Nine protons in the 0h11/2 shell with J = 0 and J = 2 pairing: bounds on the lowest I = 11/2 level

Nine protons occupy one j = 11/2 orbit, a finite basis of 12 states, as in the simplest model of ¹⁵⁵Ta on a ¹⁴⁶Gd core. In MeV,
H = −n₀ − 0.5 n₂,
where n_J counts the pairs of angular momentum J = 0, 2, …, 10. Bound E, the lowest of the two levels with total spin I = 11/2.

Bounds are rounded outwards (lower ones down, upper ones up). Gaps and percentages come from the printed numbers.

⟨H⟩ depends only on the mean n_J ≥ 0, so minimizing it under any conditions that every state obeys bounds E from below. There are 9·8/2 = 36 pairs, so E ≥ 36·(−1) = −36. Written as a sum over pairs, I² fixes X = 6 n₂ + 20 n₄ + 42 n₆ + 72 n₈ + 110 n₁₀ at I(I + 1) + 9·7·j(j + 1) = 143/4 + 9009/4 = 2288. These sum rules give −15.200, at n₀ = 76/5 and n₁₀ = 104/5.

The square of the rank-k multipole operator (k = 2, …, 11) can't be negative. Recoupled into pairs, it is G_k = 9 + 2 Σ R_k(J) n_J ≥ 0, with R_k(J) = −12{11/2 11/2 J; 11/2 11/2 k} (a 6j symbol). The three holes form pairs too. In a channel of w = 2J + 1 states, reordering the operators counts h_J = n_J + w(1 − 2·9/12) ≥ 0 of them, so n₀ ≥ 1/2, n₂ ≥ 5/2, n₄ ≥ 9/2, n₆ ≥ 13/2, n₈ ≥ 17/2 and n₁₀ ≥ 21/2. With v particles unpaired (the seniority), the quasi-spin Casimir gives n₀ = (9 − v)(5 − v)/24. The levels divide into 1 with v = 1 and 1 with v = 3, so n₀ ≤ 4/3.

Of these 17 inequalities the minimum violates ten. Each step imposes the violated one that raises the bound most. Only the closest runners-up are named, and bounds come from the unrounded minima.
1. G₁₁ = 9 − (58786 n₀ + 35530 n₂ + 10659 n₄ + 1463 n₆ + 77 n₈ + n₁₀)/29393 is −21.4 there. Imposing G₁₁ ≥ 0 gives E ≥ −4.460, at n₀ ≈ 4.46, n₈ ≈ 31.09 and n₁₀ ≈ 0.449. In its place, G₃ (which was −39) would give −5.393, G₅ (which was −35) would give −7.061 and n₀ ≤ 4/3 would give −8.667.
2. Imposing n₄ ≥ 9/2 gives E ≥ −3.655, at n₀ ≈ 3.65, n₄ = 9/2, n₈ ≈ 22.76 and n₁₀ ≈ 5.08. In its place, n₀ ≤ 4/3 would give −3.925, G₇ (which was −24) would give −4.154 and n₁₀ ≥ 21/2 would give −4.155.
3. Imposing n₀ ≤ 4/3 gives E ≥ −3.258, at n₀ = 4/3, n₂ ≈ 3.848, n₄ = 9/2, n₈ ≈ 18.951 and n₁₀ ≈ 7.368. In its place, n₂ ≥ 5/2 would give −3.397.
4. G₃ = 9 − (6006 n₀ + 3198 n₂ − 1058 n₄ − 2730 n₆ + 294 n₈ + 2574 n₁₀)/3003 is −4.35 there. Imposing G₃ ≥ 0 gives E ≥ −3.092, at n₀ = 4/3, n₂ ≈ 3.52, n₄ = 9/2, n₆ ≈ 8.82, n₈ ≈ 4.08 and n₁₀ ≈ 13.75. In its place, n₆ ≥ 13/2 would give −3.136.
5. Imposing n₈ ≥ 17/2 gives E ≥ −2.919, at n₀ = 4/3, n₂ ≈ 3.17, n₄ = 9/2, n₆ ≈ 6.88, n₈ = 17/2 and n₁₀ ≈ 11.62. In its place, G₅ (which was −3.9) would give −2.933.
Now all 17 hold, and G₁₁ is no longer tight. The linear program's multipliers give a certificate, in which no term after the first is negative in this sector. Using Σ n_J = 36,
H = −3923/1344 + (121/624) h₄ + (5/16) (4/3 − n₀) + (11/64) G₃ + (57/1456) h₈ + (1/224) (X − 2288) ≥ −3923/1344.
Leaving out one group at a time, the linear program falls to −3.245 without the hole pairs, to −3.042 without the odd-rank G_k and to −3.029 without seniority, and can spare the even-rank G_k.

Trial states in this sector bound E from above. The one of seniority 1, with n_J ≈ 1.33, 2.67, 4.80, 6.93, 9.07, 11.20, gives E ≤ −2.666. One of greatest G₂, with n_J ≈ 1.17, 2.53, 5.51, 6.76, 8.54, 11.49, gives E ≤ −2.434. The best I = 11/2 vector in 10 determinants (5 ms), with n_J ≈ 1.32, 2.71, 4.67, 6.95, 9.25, 11.09, gives E ≤ −2.676. The best vector's excess of 0.243 MeV over −2.919 comes from the certificate's terms (multiplier times value in the unrounded state), led by (11/64)·1.02 for G₃ (72%), (121/624)·0.173 for h₄ (14%) and (57/1456)·0.749 for h₈ (12%).

For O of the form a†a†a† (T1) or a†a†a (T2), the three-body terms of O†O + OO† ≥ 0 cancel, which leaves 28 matrix conditions on the n_J, of size ≤ 6. Step 5 violates eight, above all T2 at rank 5/2. That one implies −145 n₀ − 62 n₂ + 141 n₄ + 12 n₆ + 72 n₈ − 85 n₁₀ ≥ 0, where step 5 has −49, and this cut alone gives −2.902. With all 28, a minimum (uncertified) has n_J ≈ 1.33, 3.03, 4.50, 6.75, 9.13, 11.27.
conditions | E ≥ | gap | time
sum rules | −15.200 | 1633% | <1 ms
linear program | −2.919 | 32% | <1 ms
+ T1 | −2.919 | 32% | 20 ms
+ T2 | −2.847 | 22% | 50 ms
Gaps to the upper bound are shares of the 0.767 MeV of binding below −1.909, the mean energy of all states. So −2.847 ≤ E ≤ −2.676 MeV, with the lower bound from the T2 row, whose own certificate isn't printed.

Adding ⟨H⟩ ≤ −2.67 and extremizing each n_J encloses its mean in the true lowest state.
J | linear program | + T1, T2
0 | 0.54 to 1.34 | 0.88 to 1.34
2 | 2.67 to 4.26 | 2.67 to 3.58
4 | 4.50 to 5.36 | 4.50 to 5.36
6 | 6.50 to 7.64 | 6.50 to 7.45
8 | 8.50 to 10.47 | 8.50 to 10.22
10 | 10.50 to 11.71 | 10.64 to 11.65
An average state has n₀ = 6/11, so the lowest one has at least 1.6 times as many J = 0 pairs.